A particle in a wavy disc with the harmonics 2 and 3

A hard wall follows (ρ cos t, ρ sin t), with ρ = 1 − 0.2 cos 2t + 0.05 cos 3t. Bound the lowest eigenvalue λ of the continuum −∇² inside.

Bounds, including those on the sums u and v, are rounded outwards (lower ones down, upper ones up). Percentages come from the printed bounds.

The area is 1.02125π, so Faber–Krahn gives λ ≥ 5.662. In polar coordinates, these two sums solve −∇²ψ = k²ψ exactly, for k = 2.4 and 2.56:

u = J₀(2.4r) − 0.03 J₁(2.4r) cos θ − 0.57 J₂(2.4r) cos 2θ + 0.23 J₃(2.4r) cos 3θ
v = J₀(2.56r) + 0.12 J₁(2.56r) cos θ − 0.57 J₂(2.56r) cos 2θ + 0.16 J₃(2.56r) cos 3θ

Along the part of the wall that symmetry doesn't repeat, with each term rounded to four decimals and left out if that gives zero:

t | r | u on the wall | v on the wall
0° | 0.850 | 0.2009 − 0.0172 − 0.2062 + 0.0311 = 0.0086 | 0.1237 + 0.0671 − 0.2225 + 0.0253 = −0.0064
15° | 0.862 | 0.1842 − 0.0166 − 0.1817 + 0.0228 = 0.0087 | 0.1064 + 0.0643 − 0.1957 + 0.0185 = −0.0065
30° | 0.900 | 0.1327 − 0.0146 − 0.1103 = 0.0078 | 0.0534 + 0.0560 − 0.1182 = −0.0088
45° | 0.965 | 0.0474 − 0.0114 − 0.0297 = 0.0063 | −0.0331 + 0.0428 − 0.0239 = −0.0142
60° | 1.050 | −0.0583 − 0.0074 + 0.1279 − 0.0507 = 0.0115 | −0.1371 + 0.0267 + 0.1335 − 0.0403 = −0.0172
75° | 1.138 | −0.1559 − 0.0034 + 0.2332 − 0.0423 = 0.0316 | −0.2291 + 0.0115 + 0.2388 − 0.0332 = −0.0120
90° | 1.200 | −0.2167 + 0.2749 = 0.0582 | −0.2835 + 0.2773 = −0.0062
105° | 1.209 | −0.2245 + 0.0029 + 0.2385 + 0.0474 = 0.0643 | −0.2902 − 0.0094 + 0.2400 + 0.0368 = −0.0228
120° | 1.150 | −0.1684 + 0.0063 + 0.1353 + 0.0610 = 0.0342 | −0.2405 − 0.0216 + 0.1382 + 0.0478 = −0.0761
135° | 1.035 | −0.0408 + 0.0106 + 0.0348 = 0.0046 | −0.1202 − 0.0387 + 0.0277 = −0.1312
150° | 0.900 | 0.1327 + 0.0146 − 0.1103 = 0.0370 | 0.0534 − 0.0560 − 0.1182 = −0.1208
165° | 0.791 | 0.2821 + 0.0168 − 0.1628 − 0.0184 = 0.1177 | 0.2089 − 0.0666 − 0.1770 − 0.0151 = −0.0498
180° | 0.750 | 0.3400 + 0.0174 − 0.1745 − 0.0227 = 0.1602 | 0.2702 − 0.0697 − 0.1907 − 0.0186 = −0.0088

A fine grid with a bound on the second derivative proves u ≥ 0.0043 and v ≤ −0.0061 on the whole wall. As v(0) = 1, a nodal domain of v lies inside, so λ ≤ 2.56² = 6.5536. If u were negative somewhere inside, that nodal domain would have the level 2.4², and so by Faber–Krahn an area of at least 1.004π. For r ≤ 0.15, |Jₘ(x)| ≤ (x/2)ᵐ/m! gives u ≥ J₀(0.36) − 0.015 > 0. The remaining area 0.99875π is too small. So u is positive, and by Barta λ ≥ 2.4² = 5.76. Linear programs for the coefficients, which must leave a margin for the gaps in the grid, give:

highest order | lower | upper | gap/upper | time
0 | 3.9 | 10.3 | 62% | 0.2 s
1 | 4.01 | 9.01 | 55% | 0.4 s
2 | 5.48 | 6.73 | 19% | 0.4 s
4 | 5.91 | 6.40 | 7.7% | 0.5 s
7 | 6.06 | 6.24 | 2.9% | 0.7 s
11 | 6.118 | 6.182 | 1.0% | 1.2 s
17 | 6.140 | 6.160 | 0.32% | 1.6 s

The best lower bound, 6.140, beats Faber–Krahn by 8.4%.